The saturation field of the spin-1 XXZ two-leg ladder with biquadratic exchange

Each cell n ∈ ℤ has spins aₙ and bₙ of length 1 (ħ = 1), and

H = H₀ − h Sᶻ_total, with H₀ = Σₙ [aˣₙaˣₙ₊₁ + aʸₙaʸₙ₊₁ + bˣₙbˣₙ₊₁ + bʸₙbʸₙ₊₁ + 0.5 (aᶻₙaᶻₙ₊₁ + bᶻₙbᶻₙ₊₁) − 0.25 (aˣₙbˣₙ + aʸₙbʸₙ) − 0.125 aᶻₙbᶻₙ − 0.5 [(aₙ·aₙ₊₁)² + (bₙ·bₙ₊₁)²]].

Bracket h_sat, the least h at which the polarized state is a ground state.

Bounds and percentage ranges are rounded outwards (lower ends down, upper ends up). Excesses come from the printed numbers.

The polarized state has ⟨H₀⟩ = 2 × 0.5 × 1 − 0.125 × 1 − 2 × 0.5 × 1 = −0.125 per cell. A magnon (one spin lowered by a step) of momentum k costs an eigenvalue of h + T, where the Hermitian matrix T has

T_aa = −0.875 + 2 cos k, T_bb = −0.875 + 2 cos k, T_ab = −0.25.

With u = cos k, det(h + T) = (h + 2u − 1.125)(h + 2u − 0.625). This is (h + 0.875)(h + 1.375) at k = 0 and (h − 3.125)(h − 2.625) at k = π. Over all k, the largest root in h occurs at k = π. Below it a magnon lowers the energy, so h_sat ≥ h₁ = 3.125, where det(h + T) = 4(u + 1)(u + 1.25).

N magnons that change H₀ by E prove h_sat ≥ −E/N. A site named twice is lowered twice. On Bloch sums of the magnon pairs a₁a₁, a₁a₂, b₁b₁ and b₁b₂ with momentum 0, H₀ changes by [[−3.75, 3, 0, 0], [3, −1.75, 0, 0], [0, 0, −3.75, 3], [0, 0, 3, −1.75]], with lowest level at most −5.9122, so h_sat ≥ 2.9561, not yet above h₁. Each row below limits the span from the first magnon to the last, in sites ordered a₁, b₁, a₂, …, which cramps the larger N.

N | greatest span | states | momentum | mean span | h_sat ≥ | above h₁?
2 | 48 | 98 | 0 | 2.2 | 3.2824 | yes
3 | 24 | 648 | π | 7.4 | 3.2619 | yes
4 | 12 | 860 | 0 | 5.6 | 3.2496 | yes
5 | 8 | 756 | π | 5.6 | 3.0615 | no
6 | 6 | 432 | 0 | 5.1 | 2.6737 | no

The two magnons favour a₁a₁ (17%), b₁b₁ (17%) and a₁a₂ (14%), with the rest spread over other configurations. A matrix-product state of bond dimension 16 has ⟨H₀⟩ ≤ −1.82180 and ⟨Sᶻ⟩ ≥ 1.48700 per cell, which gives h_sat ≥ (−0.125 + 1.82180)/(2 − 1.48700) ≥ 3.3076.

From above, H is the sum of the translates of

K = aˣ₁aˣ₂ + aʸ₁aʸ₂ + bˣ₁bˣ₂ + bʸ₁bʸ₂ + (1/2) (aᶻ₁aᶻ₂ + bᶻ₁bᶻ₂) − (1/8) (aˣ₁bˣ₁ + aʸ₁bʸ₁ + aˣ₂bˣ₂ + aʸ₂bʸ₂) − (1/16) (aᶻ₁bᶻ₁ + aᶻ₂bᶻ₂) − (1/2) [(a₁·a₂)² + (b₁·b₂)²] − h[(1/2) (aᶻ₁ + aᶻ₂ + bᶻ₁ + bᶻ₂)],

whose polarized state lies below all its states with 1, 2, 3 and 4 magnons beyond h ≈ 3.125, 3.615, 3.489 and 3.6242 respectively (no larger number needs more than the highest of these), so h_sat ≤ 3.625. Longer runs of sites, and added terms that cancel between translates, give these upper bounds:

best cluster tried of each length | equal shares | best terms added | excess over 3.3076 | time
a₁…b₂ | 3.625 | 3.625 | 9.6% | 0.1 s
a₁…a₃ | 3.838 | 3.586 | 8.4% | 0.3 s
b₁…a₄ | 3.873 | 3.459 | 4.6% | 1 s

So 3.3076 ≤ h_sat ≤ 3.459, which exceeds h₁ by 5.8 to 10.7%. The lower bound comes from the matrix-product state, and the upper from the row b₁…a₄, by separate certificates that are not printed.

With coupling g on (aₙ·aₙ₊₁)² + (bₙ·bₙ₊₁)², and 2, 3 and 4 magnons kept within spans of only 32, 16 and 10 sites, which can understate or hide their binding:

g | h₁ | reached at | from 2 to 4 magnons | best upper bound on b₁…a₄
−0.25 | 3.125 | k = π | not needed | 3.1251
−0.75 | 3.125 | k = π | 3.7519 (N = 2) | 4.0078
−1 | 3.125 | k = π | 4.3109 (N = 2) | 4.5905
−1.5 | 3.125 | k = π | 5.4989 (N = 2) | 5.7857
−2 | 3.125 | k = π | 6.7185 (N = 2) | 7.0022